Order of two Bloch levels at Y in a rectangular lattice with plane group p2mg

A particle in the infinite continuum has H = −∇² + V, with

V = 0.3 C₁ − 0.2 C₂
C₁ = cos y
C₂ = sin x sin y

The coordinates are the phases bᵢ·r of the cell's reciprocal basis, so ∇² = ∂x² + 0.75∂y², with energies in units of ħ²b₁²/2m. Reciprocal vectors G = (h, j) have integer entries, and |G|² = h² + 0.75j².

At Bloch vector k = (0, 1/2), sector A is even under (x, y) → (−x + π, y), and odd under (−x, −y). Sector B is even under (−x, −y) and (−x + π, y). Bound their lowest levels, E_A and E_B, and Δ = E_B − E_A.

Bounds are rounded outwards (lower ones down, upper ones up). Percentages and bounds on Δ come from the printed numbers.

Term by term V ≥ −(0.3×1 + 0.2×1) = −0.5, and subdividing the cell proves V ≥ v = −0.361.

Sector A has symmetrized waves of kinetic energy 0.1875, 1.1875, 1.6875, …, of which six are needed.

function | kinetic energy t | mean square
f₁ = sin(y/2) | 0.1875 | 1/2
f₂ = sin x cos(y/2) | 1.1875 | 1/4
f₃ = sin(3y/2) | 1.6875 | 1/2
f₄ = sin x cos(3y/2) | 2.6875 | 1/4
f₅ = sin(5y/2) | 4.6875 | 1/2
f₆ = sin x cos(5y/2) | 5.6875 | 1/4

C₁f₁ = −(1/2) f₁ + (1/2) f₃
C₂f₁ = (1/2) f₂ − (1/2) f₄
Vf₁ = −0.15 f₁ − 0.1 f₂ + 0.15 f₃ + 0.1 f₄
C₁f₃ = (1/2) f₁ + (1/2) f₅
C₂f₃ = (1/2) f₂ − (1/2) f₆
Vf₃ = 0.15 f₁ − 0.1 f₂ + 0.15 f₅ + 0.1 f₆

So f₁ has energy θ = 0.1875 − 0.15 = 0.0375, and squared couplings (after normalization) w₂ = 0.1²/2 = 0.005, w₃ = 0.15² = 0.0225 and w₄ = 0.1²/2 = 0.005. Orthogonal to f₁ and f₃, H ≥ t + v ≥ 1.1875 − 0.361 = 0.8265. So E = 0.0166 is a lower bound if the Schur complement of H − E on f₁ and f₃ is nonnegative. Each other function lowers that by at most the product of its couplings over t + v − E, which leaves 1/2 × [[a, b], [b, c]], with
a = 0.0209 − 0.005/0.8099 − 0.005/2.3099 ≥ 0.01256
c = 1.6709 − 0.005/0.8099 − 0.0225/4.3099 − 0.005/5.3099 ≥ 1.65856
|b| = |0.15 − 0.005/0.8099| ≤ 0.14383
As a > 0 and ac ≥ b², E_A ≥ 0.0166. From above, f₁ + u f₃ has energy (0.0375 + 0.3 u + 1.6875 u²)/(1 + u²), and u = −0.09 gives E_A ≤ 0.0240.

Sector B starts at t = 0.1875, 1.1875, 1.6875, …, of which six are needed.

function | t | mean square
g₁ = cos(y/2) | 0.1875 | 1/2
g₂ = sin x sin(y/2) | 1.1875 | 1/4
g₃ = cos(3y/2) | 1.6875 | 1/2
g₄ = sin x sin(3y/2) | 2.6875 | 1/4
g₅ = cos(5y/2) | 4.6875 | 1/2
g₆ = sin x sin(5y/2) | 5.6875 | 1/4

C₁g₁ = (1/2) g₁ + (1/2) g₃
C₂g₁ = (1/2) g₂ + (1/2) g₄
Vg₁ = 0.15 g₁ − 0.1 g₂ + 0.15 g₃ − 0.1 g₄
C₁g₃ = (1/2) g₁ + (1/2) g₅
C₂g₃ = −(1/2) g₂ + (1/2) g₆
Vg₃ = 0.15 g₁ + 0.1 g₂ + 0.15 g₅ − 0.1 g₆

Here θ = 0.1875 + 0.15 = 0.3375, and w₂ = 0.1²/2 = 0.005, w₃ = 0.15² = 0.0225 and w₄ = 0.1²/2 = 0.005. Keeping g₁ and g₃, with E = 0.3067 below 1.1875 − 0.361:
a = 0.0308 − 0.005/0.5198 − 0.005/2.0198 ≥ 0.0187
c = 1.3808 − 0.005/0.5198 − 0.0225/4.0198 − 0.005/5.0198 ≥ 1.36458
|b| = |0.15 + 0.005/0.5198| ≤ 0.15962
As a > 0 and ac ≥ b², E_B ≥ 0.3067. From above, g₁ + u g₃ has energy (0.3375 + 0.3 u + 1.6875 u²)/(1 + u²), and u = −0.11 gives E_B ≤ 0.3211.

So far 0.2827 ≤ Δ ≤ 0.3045, which already puts A lower. Now let P project on a sector's n functions of least kinetic energy, listed above or not. Ritz's upper bound ignores the rest. Schur's lower bound keeps the couplings to them, but lowers V to −0.361 among them. Aronszajn's lowers W = V + 0.361 ≥ 0 to WP(PWP)⁻¹PW, and also bounds the second level, which Temple's inequality needs.

sector | n | Ritz (upper) | Schur | Aronszajn | Temple | (upper − best lower)/splitting | time
A | 1 | 0.038 | 0.012 | 0.014 | −0.003 | 8.2% | 2 ms
A | 3 | 0.0209 | 0.0181 | 0.0182 | 0.0159 | 0.92% | 2 ms
A | 8 | 0.01852317 | 0.01852285 | 0.01852285 | 0.01852114 | 0.00011% | 2 ms
B | 1 | 0.338 | 0.303 | 0.305 | 0.273 | 11% | 2 ms
B | 3 | 0.3127 | 0.3110 | 0.3111 | 0.3079 | 0.55% | 2 ms
B | 8 | 0.31128132 | 0.31128113 | 0.31128113 | 0.31127921 | 6.5×10⁻⁵% | 2 ms

Hence 0.29275796 ≤ Δ ≤ 0.29275847, and A is lower. Among all the levels at this k (uncertified), E_A is band 1 and E_B is band 2.

First-order perturbation theory gives Δ = 0.3. Second order gives 0.0375 − 0.005/1 − 0.0225/1.5 − 0.005/2.5 ≈ 0.0155 for A, which is provably too low, by about 1.0% of |Δ|. For B it gives 0.3375 − 0.005/1 − 0.0225/1.5 − 0.005/2.5 ≈ 0.3155, which is provably too high, by about 1.4% of |Δ|.

Against E_B ≈ 0.311281, at n = 3 the Ritz value, 0.312608, is 0.001327 too high and the Schur bound, 0.311053, is 0.000228 too low. The omitted part of the state has mean kinetic energy 2.8 and mean potential −0.01 (uncertified), where the bound assumes −0.361. Giving every omitted function the least of their kinetic energies, 2.6875, makes the Schur bound 0.310949, which multiplies its error by 1.5. Using the floor −0.5 instead makes the Schur bound 0.310940, which multiplies its error by 1.5.